Exactly solvable pieces for the spin-3/2 Heisenberg model on the stacked J₁–J₂ square lattice, J = (1/4, 1, 1)

Spins 3/2 sit on the infinite stacked J₁–J₂ square lattice (identical layers directly above each other). Its 3D cell has one site (A), and A(1,0,0) is A shifted by (1,0,0) cells. Each cell's five bonds form three symmetry classes:
class 1, J₁ = 1/4: A–A(1,0,0), A–A(0,1,0) (in a layer, making sheets)
class 2, J₂ = 1: A–A(1,1,0), A–A(1,−1,0) (in a layer, making sheets)
class 3, J₃ = 1: A–A(0,0,1) (between layers, making chains)
H = Σ J Sᵢ·Sⱼ counts each bond once, with ħ = 1. Bound the ground-state energy per site, e.

Decimal bounds are rounded outwards (lower ones down, upper ones up). Gaps and percentages come from the printed numbers.

Let cₖ be the mean of ⟨S·S⟩ over class k. The classes have 2, 2 and 1 bonds per site, so e = (1/2)c₁ + 2c₂ + c₃. An operator inequality on a small piece, averaged over its symmetry copies, constrains c₁, c₂ and c₃ in any state. Minimizing e under such constraints gives a lower bound. A piece's sites are numbered as listed, and a sum of spins shares its letter with its quantum number.

Single bonds allow −15/4 ≤ c₁, c₂, c₃ ≤ 9/4, so e ≥ −105/8, with the optimum c = (−15/4, −15/4, −15/4).

Stars.
(a) On the six-arm star {A, A(0,0,1), A(0,0,−1), A(1,1,0), A(1,−1,0), A(−1,1,0), A(−1,−1,0)}, K = S₂+…+S₇ and T = S₁+K give S₁·K = (1/2)T(T+1) − (1/2)K(K+1) − 15/8, with minimum −15 at (K, T) = (9, 15/2) (next −27/2 at (8, 13/2), then −12 at (7, 11/2)). Its bonds 1–4, 1–5, 1–6, 1–7 (class 2) and 1–2, 1–3 (class 3) give 4c₂ + 2c₃ ≥ −15, which the last optimum's −45/2 violates.
(b) On the ten-arm star {A, A(1,0,0), A(−1,0,0), A(0,1,0), A(0,−1,0), A(0,0,1), A(0,0,−1), A(1,1,0), A(1,−1,0), A(−1,1,0), A(−1,−1,0)}, K = S₂+…+S₁₁ and T = S₁+K give S₁·K = (1/2)T(T+1) − (1/2)K(K+1) − 15/8, with minimum −24 at (K, T) = (15, 27/2) (next −45/2 at (14, 25/2), then −21 at (13, 23/2)). Its bonds 1–2, 1–3, 1–4, 1–5 (class 1), 1–8, 1–9, 1–10, 1–11 (class 2) and 1–6, 1–7 (class 3) give 4c₁ + 4c₂ + 2c₃ ≥ −24, which the last optimum's −75/2 violates.
By (a) and (b), e = (3/8)(4c₂ + 2c₃) + (1/8)(4c₁ + 4c₂ + 2c₃) ≥ −45/8 − 3 = −69/8, now at c = (−9/4, −21/8, −9/4).

Simplices.
(c) On the tetrahedron {A, A(1,0,0), A(0,−1,0), A(1,−1,0)}, T = S₁+S₂+S₃+S₄ gives S₁·S₂ + S₁·S₃ + S₁·S₄ + S₂·S₃ + S₂·S₄ + S₃·S₄ = (1/2)T(T+1) − 15/2, with minimum −15/2 at T = 0 (next −13/2 at 1, then −9/2 at 2). Its bonds 1–2, 1–3, 2–4, 3–4 (class 1) and 1–4, 2–3 (class 2) give 4c₁ + 2c₂ ≥ −15/2, which the last optimum's −57/4 violates.
The new optimum also rests on a piece of an earlier kind.
(d) On the two-arm star {A, A(0,0,1), A(0,0,−1)}, K = S₂+S₃ and T = S₁+K give S₁·K = (1/2)T(T+1) − (1/2)K(K+1) − 15/8, with minimum −6 at (K, T) = (3, 3/2) (next −9/2 at (2, 1/2), then −7/2 at (3, 5/2)). Its two bonds of class 3 give 2c₃ ≥ −6, which the last optimum's −9/2 satisfies.
By (d), (a) and (c), e = (1/16)(2c₃) + (7/16)(4c₂ + 2c₃) + (1/8)(4c₁ + 2c₂) ≥ −3/8 − 105/16 − 15/16 = −63/8, now at c = (−3/4, −9/4, −3).

Complete multipartite pieces gain nothing, as c = (−3/4, −9/4, −3) still satisfies all 6 inequalities kept for these pieces, which aren't listed here.

Pieces with weighted inner bonds.
(e) On the 5-site piece {A, A(0,0,1), A(1,0,0), A(0,1,0), A(1,1,0)}, K = S₃+S₄+S₅, L = S₂+K and T = S₁+L give 5S₁·L + 3(S₃·S₄ + S₃·S₅ + S₄·S₅) = (5/2)T(T+1) − (5/2)L(L+1) + (3/2)K(K+1) − 105/4, with minimum −165/4 at (K, L, T) = (3/2, 3, 3/2) and (5/2, 4, 5/2) (next −153/4 at (1/2, 2, 1/2) and (7/2, 5, 7/2)). Its bonds 1–3, 1–4, 3–5, 4–5 (class 1), 1–5, 3–4 (class 2) and 1–2 (class 3), counted with their weights, give 16c₁ + 8c₂ + 5c₃ ≥ −165/4, which the last optimum's −45 violates.
(f) On the 6-site piece {A, A(1,0,0), A(0,1,0), A(1,1,0), A(0,−1,0), A(1,−1,0)}, K = S₁+S₂, L = S₃+S₄, M = S₅+S₆, N = L+M and T = K+N give 4K·N + 5S₅·S₆ + 5S₃·S₄ + 5S₁·S₂ = 2T(T+1) − 2N(N+1) + (5/2)M(M+1) + (5/2)L(L+1) + (1/2)K(K+1) − 225/4, with minimum −225/4 at (K, L, M, N, T) = (0, 0, 0, 0, 0) and (3, 2, 2, 4, 1) (next −221/4 at (2, 1, 1, 2, 0)). Its seven class-1 and four class-2 bonds, counted with their weights, give 31c₁ + 16c₂ ≥ −225/4, which the last optimum's −237/4 violates.
By (a), (e) and (f), e = (139/318)(4c₂ + 2c₃) + (4/159)(16c₁ + 8c₂ + 5c₃) + (1/318)(31c₁ + 16c₂) ≥ −695/106 − 55/53 − 75/424 = −3295/424, now at c = (−115/212, −1045/424, −545/212).

Trial states give upper bounds.
Put A up, reversing with each step along the second or third axis. Then 1 of 2, 2 of 2 and 1 of 1 bonds are antiparallel, so c = (0, −9/4, −9/4) and e ≤ −27/4 = −6.75.
On each antiparallel bond of class 2 or 3, with i up and j down, now apply exp(−2iθ SˣᵢSʸⱼ), and write s = sin θ, u = cos θ. These gates commute, and a partner of spin S shortens a site's mean spin by u^(2S). Summing 2S over a site's partners gives m = 18. With g = uᵐ⁻¹, a gated bond's ⟨S·S⟩ is multiplied by gᵢgⱼ + s(gᵢ + gⱼ), and any other's by u^(2S) for each partner that its ends don't share:
  c₁ = 0
  c₂ = −(9/4)u³⁴ − (9/2)su¹⁷
  c₃ = −(9/4)u³⁴ − (9/2)su¹⁷
At s = 0.06, c ≈ (0, −2.37804, −2.37804) and e ≤ −7.1341.

Each row keeps the pieces above it, except in the last column. Gaps run from the exact fractions above to the −7.1341 of the gated state, relative to its magnitude.
pieces added | inequalities kept for these pieces (the strongest for each left side) | e ≥ | gap | e ≥ from these and single bonds
single bonds | 6 | −13.1250 | 84% | −13.1250
stars | 21 | −8.6250 | 21% | −8.6250
simplices | 1 | −7.8750 | 10% | −11.2500
complete multipartite pieces | 6 | −7.8750 | 10% | −9.1875
pieces with weighted inner bonds | 220 | −7.7713 | 8.9% | −9.0821
The last column also rests on:
  4c₂ ≥ −12, from equal weights on the square {A, A(2,0,0), A(1,1,0), A(1,−1,0)} (opposite corners first)
  2c₂ + 2c₃ ≥ −12, from equal weights on the square {A, A(1,1,1), A(0,0,1), A(1,1,0)} (opposite corners first)
  4c₁ + 4c₂ ≥ −27/2, from equal weights on the square pyramid {A, A(1,0,0), A(−1,0,0), A(0,1,0), A(0,−1,0)}
  3c₁ + 2c₂ + 4c₃ ≥ −75/4, from weights 2 (1–2, 1–3, 1–4, 1–5) and 1 (4–5) on the 5-site piece {A, A(0,0,1), A(0,0,−1), A(1,0,0), A(1,1,0)}
  −8c₁ + 12c₂ ≥ −36, from weights 3 (2–4, 2–5, 3–4, 3–5) and −2 (1–2, 1–3, 1–4, 1–5) on the square pyramid {A, A(1,0,0), A(−1,0,0), A(0,1,0), A(0,−1,0)}
  8c₁ + 20c₂ ≥ −57, from weights 3 (6–8, 6–9, 7–8, 7–9) and 2 (1–2, 1–3, 1–4, 1–5, 1–6, 1–7, 1–8, 1–9) on the 9-site piece {A, A(1,1,0), A(1,−1,0), A(−1,1,0), A(−1,−1,0), A(1,0,0), A(−1,0,0), A(0,1,0), A(0,−1,0)}
  for simplices, e = (7/4)c₂ + c₃ + (1/8)(4c₁ + 2c₂) ≥ −105/16 − 15/4 − 15/16 = −45/4
  for complete multipartite pieces, e = (1/8)(4c₂) + (1/2)(2c₂ + 2c₃) + (1/8)(4c₁ + 4c₂) ≥ −3/2 − 6 − 27/16 = −147/16
  for pieces with weighted inner bonds, e = (1/4)(3c₁ + 2c₂ + 4c₃) + (17/256)(−8c₁ + 12c₂) + (9/256)(8c₁ + 20c₂) ≥ −75/16 − 153/64 − 513/256 = −2325/256
Of the inequalities kept in all rows together, 236 aren't printed above, as no bound in the table needs them.

So −7.7713 ≤ e ≤ −7.1341. The gated state leaves slack 0.7318 in (a), 10.3355 in (e) and 18.2014 in (f). Multiplied by 139/318, 4/159 and 1/318, that is 50%, 41% and 9% of the gap of 0.6372. With e ≤ −7.1341, single bonds and the lettered inequalities force −0.726 ≤ c₁ ≤ 0.732; c₂ ≤ −1.893; −3.000 ≤ c₃ ≤ 0.306.

Varying J₃ alone also uses:
  4c₂ ≥ −21/2, from equal weights on the four-arm star {A, A(1,1,0), A(1,−1,0), A(−1,1,0), A(−1,−1,0)}
  16c₁ + 13c₂ ≥ −165/4, from weights 5 (1–2, 1–3, 1–4, 1–5) and 3 (3–4, 3–5, 4–5) on the 5-site piece {A, A(−1,−1,0), A(1,0,0), A(0,1,0), A(1,1,0)}
The bound is then a broken line:
J₃ | optimal c | e ≥
0 to 51/64 | (−57/128, −21/8, −9/4) | −1401/256 − (9/4)J₃
51/64 to 27/31 | (−95/196, −505/196, −115/49) | −2115/392 − (115/49)J₃
27/31 to 33/32 | (−115/212, −1045/424, −545/212) | −2205/424 − (545/212)J₃
33/32 to 2 | (−33/64, −9/4, −3) | −609/128 − 3J₃